Whole electrons as constraints: HCSi⁻ as the Si–C bond stretches, (8e, 8o)

The model geometry is linear, with these bond lengths in Å: Si–C 1.64; C–H 1.09. From there Si–C is set to r = 1.64, 3.3, 4.1 and 5.2 Å, the pieces moving rigidly. At each point H is the Coulomb Hamiltonian of 8 electrons in the 8 active orbitals of a ¹A₁ CASSCF/def2-SVP solution, with 7 inner orbitals (5 a₁, 1 b₁, 1 b₂) kept full. This finite model is defined by its integrals in double precision, and its lower bounds say nothing about the continuum.

The active orbitals are rotated to diagonalize their Löwdin population on one side of the bond, A (C and H), assigned to A if that exceeds ½, and made natural within each side. At 5.2 Å, A has orbitals 1, 2, 3, 4 and 5 of these (C2v labels):
1 (a₁): σ(C–H); C 2s 42%, H 1s 41%
2 (a₁): σ on C; C 2p 52%, C 2s 44%
3 (b₁): C 2pπ
4 (b₂): C 2pπ
5 (a₁): σ*(C–H); H 1s 52%, C 2p 31%
6 (b₁): Si 3pπ
7 (b₂): Si 3pπ
8 (a₁): Si 3pσ

E(r) is H's lowest singlet eigenvalue, in millihartree (mEh) from −327.265 hartree, and the stretching energy is E(5.2 Å) − E(1.64 Å). Do the density-matrix lower bounds share out fractions of an electron, and what does it buy to forbid that?

Energy bounds are rounded outwards (lower ones down, upper ones up). The gaps and percentages that follow come from the printed numbers.

⟨H⟩ is linear in the one- and two-electron density matrices (the moments), so its minimum under conditions that every state obeys is a lower bound, here certified in interval arithmetic. The minimizing moments are called the optimum. With annihilators a, occupations n = a†a and their total N, ⟨B†B⟩ ≥ 0 for any linear combination B of monomials aa (D), a†a† (Q) or a†a (G). For aaa (T1) or a†aa (T2), the three-electron terms cancel in ⟨B†B + BB†⟩ ≥ 0. The moments are spin-invariant, and obey the sum rules ⟨X(N − 8)⟩ = ⟨XS_z⟩ = 0 for X = 1 or a†a.

A count K, meaning a sum of occupations with integer coefficients, has integer eigenvalues, so ⟨(K − j)(K − j − 1)⟩ ≥ 0 for every whole j. This cut is linear in the moments. It says that if ⟨K⟩ has the fractional part f, then K's variance is at least f(1 − f), where G only asks for 0.

Full CI gives a numerically exact trial state Ψ, and a stretching energy of 233.146 mEh. Each lower bound below is followed by its gap to the trial energy, as a share of that. N_A counts the active electrons on A, and is listed by its mean and variance (rounded and uncertified). A ! marks a variance that no state could have.
r | E ≤ | N_A in Ψ | E ≥ by DQG | its N_A | E ≥ by DQG+T1+T2 | its N_A
1.64 Å | −0.353 | 5.137, 0.794 | −15.60 (6.5%) | 5.131, 0.746 | −1.287 (0.40%) | 5.136, 0.784
3.3 Å | 197.430 | 5.395, 0.257 | 172.2 (11%) | 5.395, 0.164 ! | 195.455 (0.85%) | 5.398, 0.244
4.1 Å | 224.377 | 5.154, 0.132 | 198.9 (11%) | 5.287, 0.082 ! | 221.75 (1.1%) | 5.204, 0.106 !
5.2 Å | 232.793 | 5.009, 0.009 | 210.6 (9.5%) | 5.234, 0.013 ! | 227.29 (2.4%) | 5.157, 0.008 !
So at 5.2 Å, DQG and DQG+T1+T2 share the charge between the sides as no state or mixture of states could.

At 5.2 Å, Ψ has the leading weights |21110111⟩ 0.978, |22110110⟩ 0.0086, |11111111⟩ 0.0055, |01112111⟩ 0.0054 (digits are occupations), and the mean occupations 1.98, 1.01, 1.00, 1.00, 0.02, 1.00, 1.00, 0.99. The DQG optimum has 1.97, 1.29, 0.97, 0.97, 0.03, 1.01, 1.01, 0.75. A search over coefficients 0 and ±1 now adds, at first one at a time, cuts that are violated by over 0.001 (n with no arrow counts both spins). Each line describes the optimum under the cuts above it, only the first few are shown, and a sum marked ≈ was taken before rounding. From DQG, each line's cut is the best of up to six tried, except an opening one for N_A.

From DQG, where E ≥ 210.6:
K = N_A = n₁ + n₂ + n₃ + n₄ + n₅ has the mean 1.969 + 1.292 + 0.970 + 0.970 + 0.033 ≈ 5.234 and, from its terms' variances and covariances, the variance 0.061 + 0.216 + 0.032 + 0.032 + 0.062 + 2(0.010 − 0.004 − 0.004 − 0.060 − 0.078 − 0.078 − 0.030 + 0.027 + 0.010 + 0.010) ≈ 0.013, below 0.234×0.766 = 0.179 (in Ψ, 5.009 and 0.009). Imposing ⟨(K − 5)(K − 6)⟩ ≥ 0 gives E ≥ 225.86, with 69% of the gap closed.
K = n₃ + n₆ + n₇ + n₈ − n₅↓ has the mean 3.951 and the variance 0.035, below 0.951×0.049 = 0.047 (in Ψ, 3.981 and 0.019). Imposing ⟨(K − 3)(K − 4)⟩ ≥ 0 gives E ≥ 225.94, with 69% of the gap closed so far.
K = n₄↑ + n₅↓ + n₆↑ + n₇↑ + n₈↑ − n₃↓ − n₅↑ has the mean 1.491 and the variance 0.235, below 0.491×0.509 = 0.250 (in Ψ, 1.496 and 0.273). Imposing ⟨(K − 1)(K − 2)⟩ ≥ 0 gives E ≥ 226.10, with 70% of the gap closed so far.

From DQG+T1+T2, where E ≥ 227.29:
K = N_A = n₁ + n₂ + n₃ + n₄ + n₅ has the mean 5.157 and the variance 0.008, below 0.157×0.843 = 0.132 (in Ψ, 5.009 and 0.009). Imposing ⟨(K − 5)(K − 6)⟩ ≥ 0 gives E ≥ 232.659, with 98% of the gap closed.

At 3.3 Å, the orbitals are 1 [σ(C–H), a₁], 2 [σ on C, a₁], 3 [C 2pπ, b₁], 4 [C 2pπ, b₂], 5 [σ*(C–H), a₁], 6 [Si 3pπ, b₁], 7 [Si 3pπ, b₂] and 8 [Si 3pσ, a₁], with the first 5 on A. Ψ has the leading weights |21110111⟩ 0.567, |22110110⟩ 0.386, |22010210⟩ 0.0071, |22100120⟩ 0.0071, and the mean occupations 1.98, 1.40, 1.00, 1.00, 0.02, 1.00, 1.00, 0.60. The DQG optimum has 1.97, 1.46, 0.97, 0.97, 0.03, 1.03, 1.03, 0.55.

From DQG, where E ≥ 172.2:
K = N_A = n₁ + n₂ + n₃ + n₄ + n₅ has the mean 1.968 + 1.460 + 0.966 + 0.966 + 0.034 ≈ 5.395 and, from its terms' variances and covariances, the variance 0.063 + 0.266 + 0.045 + 0.045 + 0.065 + 2(0.018 − 0.005 − 0.005 − 0.061 − 0.043 − 0.043 − 0.028 − 0.003 + 0.006 + 0.006) ≈ 0.164, below 0.395×0.605 = 0.239 (in Ψ, 5.395 and 0.257). Imposing ⟨(K − 5)(K − 6)⟩ ≥ 0 gives E ≥ 176.3, with 16% of the gap closed.
K = n₁↑ + n₂ + n₅ − n₆ − n₇ has the mean 0.381 and the variance 0.215, below 0.381×0.619 = 0.236 (in Ψ, 0.406 and 0.268). Imposing ⟨K(K − 1)⟩ ≥ 0 gives E ≥ 176.5, with 17% of the gap closed so far.

The lower bounds after up to 63 such cuts each (at most 12 a round), with the share of each gap that the cut for N_A alone closes, and that all of them close (– if the search found none violated by over 0.001 at the start, or there was no gap):
r | DQG and cuts | N_A alone | all cuts | DQG+T1+T2 and cuts | N_A alone | all cuts
1.64 Å | −15.58 (6.5%) | – | 0.1% | −1.287 (0.40%) | – | –
3.3 Å | 176.6 (8.9%) | 16% (E ≥ 176.3) | 17% | 195.455 (0.85%) | – | –
4.1 Å | 211.21 (5.6%) | 45% (E ≥ 210.49) | 48% | 223.486 (0.38%) | 66% (E ≥ 223.486) | 66%
5.2 Å | 226.37 (2.8%) | 69% (E ≥ 225.86) | 71% | 232.659 (0.057%) | 98% (E ≥ 232.659) | 98%

At 5.2 Å, DQG with cuts (16 s, the whole search included) is still looser than DQG+T1+T2 without (3.9 s). In this orbital space the stretching energy is at least 210.6 − (−0.353) = 210.953 mEh by DQG, and at least 232.659 − (−0.353) = 233.012 by DQG+T1+T2 and cuts.